What does it cost to align the spins of W⁵⁸⁺?

W⁵⁸⁺ (sulfur-like tungsten) has 16 electrons and a fixed nucleus, with H = Σᵢ(−½∇ᵢ² − 74/rᵢ) + W (continuum, nonrelativistic, atomic units), where W sums 1/rᵢⱼ over 120 pairs. Bound the lowest energy E(S) at total spin S = 0, 1, 2, 3, 4, 5, 6, 7 and 8, and compare it with the ground state's, E₀.

Bounds, including those on the percentage cost of full polarization, are rounded outwards (lower ones down, upper ones up). Gaps and percentages come from the printed numbers.

The Hartree–Fock determinant [Ne] 3s² 3p⁴ ³P gives E₀ ≤ −11692. A multiplet of spin S or more has a component with 8 + S electrons up and 8 − S down, which fill levels separately. Without W, shell n holds n² of each at −2738/n²:

S | up, by shell | down, by shell | Σ 1/(2n²) | E(S) ≥
0 | 1 + 4 + 3 | 1 + 4 + 3 | 7/3 | −12778
1 | 1 + 4 + 4 | 1 + 4 + 2 | 7/3 | −12778
2 | 1 + 4 + 5 | 1 + 4 + 1 | 7/3 | −12778
3 | 1 + 4 + 6 | 1 + 4 | 7/3 | −12778
4 | 1 + 4 + 7 | 1 + 3 | 163/72 | −12398
5 | 1 + 4 + 8 | 1 + 2 | 79/36 | −12017
6 | 1 + 4 + 9 | 1 + 1 | 17/8 | −11637
7 | 1 + 4 + 9 + 1 | 1 | 65/32 | −11124
8 | 1 + 4 + 9 + 2 | 0 | 25/16 | −8557

This already excludes S ≥ 6 for the ground state. Smearing the 16 electrons to Gaussians of width s lowers their repulsion, and their difference from a screening charge (charges q shaped like exp(−r²/a²)) has a positive Coulomb energy. Dropping that square gives Onsager's inequality W ≥ Σᵢu(rᵢ) − D, with u(r) = maxₛ[Σq erf(r/√(a² + s²))/r − 1/(√(2π)s)] and D = ΣΣqq′/√(π(a² + a′²)). That leaves independent electrons, whose lowest levels we add up. In −½∇² − 74/r + u with no condition on the spin, (q, a) = (1.8, 0.02), (6.7, 0.06), (7.4, 0.17) gives D ≤ 1104.91 and, per electron, the lower bounds 1s² −2532.15, 2s² −550.77, 2p⁶ −538.24, 3s² −224.20, 3p⁴ −219.26, so E₀ ≥ −10720.72 − 1104.91 ≥ −11826.

Refitting the screening for each S, and taking a determinant of that spin, brackets each excitation energy:

S | determinant | E(S) ≤ | E(S) ≥ | E(S) − E₀
0 | [Ne] 3s² 3p⁴ | −11691 | −11826 | 0 to 135
1 | [Ne] 3s² 3p⁴ | −11692 | −11826 | 0 to 134
2 | [Ne] 3s² 3p³ 3d | −11685 | −11818 | 0 to 141
3 | [Ne] 3s 3p³ 3d² | −11673 | −11805 | 0 to 153
4 | 1s² 2s² 2p⁵ 3s 3p³ 3d³ | −11353 | −11477 | 215 to 473
5 | 1s² 2s² 2p⁴ 3s 3p³ 3d⁴ | −11031 | −11145 | 547 to 795
6 | 1s² 2s² 2p³ 3s 3p³ 3d⁵ | −10706 | −10811 | 881 to 1120
7 | 1s² 2s 2p³ 3s 3p³ 3d⁵ 4s | −10276 | −10369 | 1323 to 1550
8 | 1s 2s 2p³ 3s 3p³ 3d⁵ 4s 4p | −7842 | −7907 | 3785 to 3984

Here are the certificates for four of these rows. For S = 3, (q, a) = (1.9, 0.021), (6.6, 0.062), (7.3, 0.16) and D ≤ 1111.72 (the unrounded sum of self-energies near 68.6, 280, 133 and cross terms near 216, 97.0, 317). For S = 4, (q, a) = (1.9, 0.021), (5.9, 0.063), (8, 0.16) and D ≤ 1055.08 (the unrounded sum of self-energies near 68.6, 220, 160 and cross terms near 190, 106, 310). For S = 6, (q, a) = (1.8, 0.021), (4.5, 0.065), (9.5, 0.16) and D ≤ 943.56 (the unrounded sum of self-energies near 61.6, 124, 225 and cross terms near 134, 120, 279). For S = 8, (q, a) = (1.1, 0.027), (3.4, 0.064), (8.4, 0.15), (3, 0.31) and D ≤ 746.85 (the unrounded sum of self-energies near 17.9, 72.1, 188, 11.6 and cross terms near 60.8, 68.4, 12.0, 198, 36.4, 82.6). Lower bounds on the filled levels:

subshell | S = 3 | S = 4 | S = 6 | S = 8
1s | 1↑ 1↓ −2532.70 | 1↑ 1↓ −2540.99 | 1↑ 1↓ −2559.29 | 1↑ −2596.87
2s | 1↑ 1↓ −549.98 | 1↑ 1↓ −553.70 | 1↑ 1↓ −561.63 | 1↑ −577.03
2p | 3↑ 3↓ −537.51 | 3↑ 2↓ −542.09 | 3↑ −551.82 | 3↑ −569.98
3s | 1↑ −223.96 | 1↑ −224.93 | 1↑ −227.02 | 1↑ −232.68
3p | 3↑ −218.97 | 3↑ −220.12 | 3↑ −222.60 | 3↑ −229.03
3d | 2↑ −210.73 | 3↑ −212.06 | 5↑ −214.91 | 5↑ −222.05
4s | empty | empty | empty | 1↑ −123.97
4p | empty | empty | empty | 1↑ −122.18

So E(3) ≥ −10692.75 − 1111.72 ≥ −11805, E(4) ≥ −10421.30 − 1055.08 ≥ −11477, E(6) ≥ −9866.67 − 943.56 ≥ −10811 and E(8) ≥ −7160.01 − 746.85 ≥ −7907. As −11477 > −11692, every ground state of W⁵⁸⁺ has S ≤ 3. S = 3 is not excluded: its determinant is 19 above the best one, but its gap is 132. Between neighbouring rows the bounds prove E(3) < E(4), E(4) < E(5), E(5) < E(6), E(6) < E(7) and E(7) < E(8).

Each gap, split by evaluating the steps in the determinant, against its exchange energy X (uncertified):

S | gap | smearing loss | dropped square | the rest | X | gap/X
0 | 135 | 61 | 72 | 2 | 151 | 0.89
1 | 134 | 61 | 72 | 1 | 151 | 0.89
2 | 133 | 61 | 71 | 1 | 153 | 0.87
3 | 132 | 60 | 70 | 2 | 155 | 0.85
4 | 124 | 56 | 66 | 2 | 151 | 0.82
5 | 114 | 51 | 62 | 1 | 148 | 0.77
6 | 105 | 47 | 56 | 2 | 146 | 0.72
7 | 93 | 41 | 51 | 1 | 143 | 0.65
8 | 65 | 24.7 | 39.6 | 0.7 | 124 | 0.52

From S = 0 to 8 the antiparallel pairs, which no Fermi hole keeps apart, go from 64 to 0, and the smearing loss from 40% to 20% of X. Full polarization costs between 32.3% and 33.7% of the total binding energy.